Freezing one spin at a time: a lower bound for a cube in the Hubbard model

The eight sites have one orbital each, and the 12 bonds are 1–2–3–4, 5–6–7–8, 1–4, 1–5, 2–6, 3–7, 4–8 and 5–8. The Hamiltonian is H = −t Σ hᵢⱼ + U Σ nᵢ↑nᵢ↓, where hᵢⱼ = Σσ (c†ᵢσ cⱼσ + h.c.) hops along a bond. Here t = 1 and U = 2, so energies are in units of t.

We bound E₀, the lowest energy of this finite lattice model with six electrons, from below using only 8×8 matrices.

Bounds are rounded outwards (lower ones down, upper ones up, after a tiny safety margin that can shift even round values), unless marked “about”. Percentages come from the printed numbers.

The one-electron levels are ±3 and ±1 (three times), so six free electrons leave an open shell, with four in the three orbitals at −1. Minimizing the one-body part and the interaction separately gives about −10.00. From above, the best determinant found, which breaks spin symmetry with |n↑ − n↓| up to 0.33, gives −8.082 and a Lanczos vector of spin 0 over 3136 determinants gives E₀ ≤ −8.405, a correlation energy of 0.323.

Every multiplet has a state with three electrons of each spin. Write H = H↑ + H↓, where H↑ has the up spins' one-body terms and half of the interaction. The down electrons don't move in H↑ (a Falicov–Kimball model), so its minimum is found by freezing them on three sites, raising those by 1, and filling the lowest three levels. H↓ has the same minimum. There are 56 patterns, in 3 symmetry classes, and all were bounded in interval arithmetic in <0.01 s. A bond is cut if just one of its ends holds a frozen electron.

frozen on | equivalent patterns | bonds cut | moving electrons there | energy ≥
{1, 3, 5} | 24 | 7 | 0.47 | −4.4315
{1, 2, 3} | 24 | 5 | 0.56 | −4.2364
{2, 4, 5} | 8 | 9 | not unique | −4.1721

With {1, 3, 5} frozen, the filled levels are −2.688, −1 and −0.743, and the next is −0.230. Before rounding, the filled levels add up to the table's first energy, so E₀ ≥ 2×(−4.4315) = −8.8630. That closes 71% of the distance from −10.00 to the upper bound and leaves 142% of the correlation energy. A term Σ wᵢ(nᵢ↑ − nᵢ↓) can be moved from one half to the other, but all sites are equivalent and the bound is concave in w, so that gains nothing. For other U and electron numbers N the same steps give:

U | N | a lowest pattern at w = 0 | bonds cut | E₀ ≥ | E₀ ≤ (determinant)
−4 | 6 | {2, 4, 5} | 9 | −17.634 | −16.060
0.5 | 6 | {1, 3, 5} | 7 | −9.676 | −9.504
4 | 6 | {1, 3, 5} | 7 | −8.087 | −6.453
8 | 6 | {1, 3, 5} | 7 | −7.189 | −4.999
16 | 6 | {1, 3, 5} | 7 | −6.449 | −4.499
2 | 2 | {1} | 3 | −5.810 | −5.749
2 | 4 | {1, 2} | 4 | −7.628 | −7.285
2 | 8 | {2, 4, 5, 7} | 12 | −8.791 | −7.999
2 | 10 | {1, 3, 4, 5, 6} | 7 | −4.863 | −4.082
2 | 12 | {1, 2, 3, 4, 5, 6} | 4 | 0.372 | 0.715